The vertical singlet–triplet gap of 1,2-azaborine, by partitioning

1,2-Azaborine, C₄H₆BN, is the planar ring NH–BH–CH–CH–CH–CH, numbered 1 to 6 in that order. The ring atoms lie on a circle in the yz plane, with z pointing from its centre to N1 and numbers increasing from +z towards +y, and outside bonds are radial. It has N1–B2 = 1.44, B2–C3 = 1.52, C3–C4 = 1.38, C4–C5 = 1.42, C5–C6 = 1.37, C6–N1 = 1.36, N–H = 1.01, B–H = 1.19 and C–H = 1.09 Å. Ĥ is the Coulomb Hamiltonian of 6 π electrons (36 more are frozen) in 6 orbitals: π₁² π₂² π₃² of Hartree–Fock (RHF) in cc-pVDZ, and the 3 virtual π combinations closest to the STO-3G space. Its rounded integrals define a finite-basis problem, not the continuum one. Energies are in mEh, with totals counted from E(RHF) = −234.153 Eh. The Fock levels are π₁ −533 (47% on N1), π₂ −390 (36% on C4), π₃ −299 (30% on C3), π₄ 212 (30% on C4), π₅ 279 (42% on B2) and π₆ 458. Percentages are uncertified weights of orbitals on atoms and, below, of vectors in excitations i → a of the RHF determinant (only the largest are listed). The active orbitals are then relaxed to minimize the mean energy of the two states below (CASSCF), and keep their names.

Bound G = E(triplet) − E(singlet) between the lowest states of each spin in these orbitals (labels in Cs), from growing sets of perturbatively selected configurations. Bounds are rounded outwards. Widths are taken from the printed bounds; other table entries, intermediate steps and diagnostics use unrounded values.

As an exception, the bounds on G come from the printed bounds on the two energies. The Ritz bound U is rounded up.

Each set starts from the heaviest configuration in its spin's lowest state, as found by an untimed diagonalization. The kept configurations give a Ritz bound U, with residual r. Replacing Ĥ's block among the others by anything smaller gives a lower bound, as a small Schur complement. Two choices are a flat floor q, and a scaled diagonal U + κ(D − U), with D each configuration's mean energy. The best q and κ are found from that whole block, and proved by Cholesky factorizations. For small r, the scaled bound is usually about U − e₂/κ, where e₂ = Σr²/(D − U) is the second-order correction.

The singlet (175 ¹A′ states) starts from RHF's occupations. Its largest second-order terms are 7.74 (π₂² → π₄²), 6.86 (π₂ π₃ → π₄ π₅) and 6.46 (π₃² → π₄²). With a residual norm of 220.72 and q = 169, the flat bound is 86.24 − √(82.76² + 220.72²) ≈ −149.5.
kept | ms | U | ‖r‖ | q | flat bound | e₂ | κ | scaled bound | state that limits κ
1 | 31 | 3.5 | 221 | 169 | −149.5 | 55.6 | 0.28 | −124.5 | 15% π₂ → π₄
3 | 31 | −9.2 | 203 | 172 | −142.0 | 41.7 | 0.33 | −106.4 | 18% π₃ → π₄
9 | 26 | −25.1 | 169 | 196 | −123.6 | 27.6 | 0.42 | −85.9 | 20% π₃ → π₄
21 | 29 | −44.1 | 126 | 205 | −112.2 | 13.8 | 0.47 | −76.1 | 27% π₃ → π₄
43 | 32 | −55.9 | 75.0 | 372 | −71.9 | 4.06 | 0.63 | −63.2 | 5.9% π₂² π₃ → π₄² π₅
79 | 34 | −59.6 | 44.5 | 860 | −62.1 | 1.15 | 0.68 | −61.5 | 11% π₁ π₂² → π₄ π₅²
With 43 kept, the scaled bound is 2.3 under the uncertified −60.887, and the flat one 11. Plain U − e₂ is no bound: with 1 kept it gives −52.1, above that −60.887.

The triplet (189 ³A′ states) starts from π₃ → π₄. Left outside is a state that is 56% π₂ → π₄, too low for a useful κ. With a residual norm of 219.41 and q = 134, the flat bound is 154.22 − √(20.22² + 219.41²) ≈ −66.2.
kept | ms | U | ‖r‖ | q | flat bound | e₂ | κ | scaled bound | state that limits κ
1 | 16 | 174.5 | 219 | 134 | −66.2 | – | – | – | 56% π₂ → π₄
3 | 31 | 137.4 | 198 | 156 | −55.3 | 53.4 | 0.09 | −30.0 | 81% π₂ → π₄
11 | 33 | 115.2 | 189 | 305 | −6.3 | 38.7 | 0.38 | 30.6 | 28% π₂ → π₅
25 | 28 | 104.4 | 174 | 330 | 1.6 | 29.8 | 0.47 | 44.3 | 18% π₃² → π₄ π₅
48 | 30 | 84.6 | 124 | 342 | 23.3 | 13.6 | 0.58 | 59.1 | 35% π₁ → π₄
85 | 29 | 73.8 | 83.5 | 614 | 58.8 | 5.08 | 0.68 | 65.5 | 9.1% π₁ π₂ → π₅²
With 48 kept, the scaled bound is 9.0 under the uncertified 68.061, and the flat one 45. Plain U − e₂ is no bound: with 3 kept it gives 84.0, above that 68.061. Ignoring the signs outside the kept 48, as Gershgorin's discs do, would cut κ from 0.58 to −0.29.

Row by row, with the better lower bound, G lies in [−69.7, 299.0], [−20.8, 243.8], [55.7, 201.1], [88.4, 180.5], [115.0, 147.8] and [125.1, 135.3]. The last is [3.40, 3.69] eV, with a width of 7.9% of the uncertified |G| = 128.9 mEh. In this space the singlet is lower, as row 3 is the first to show.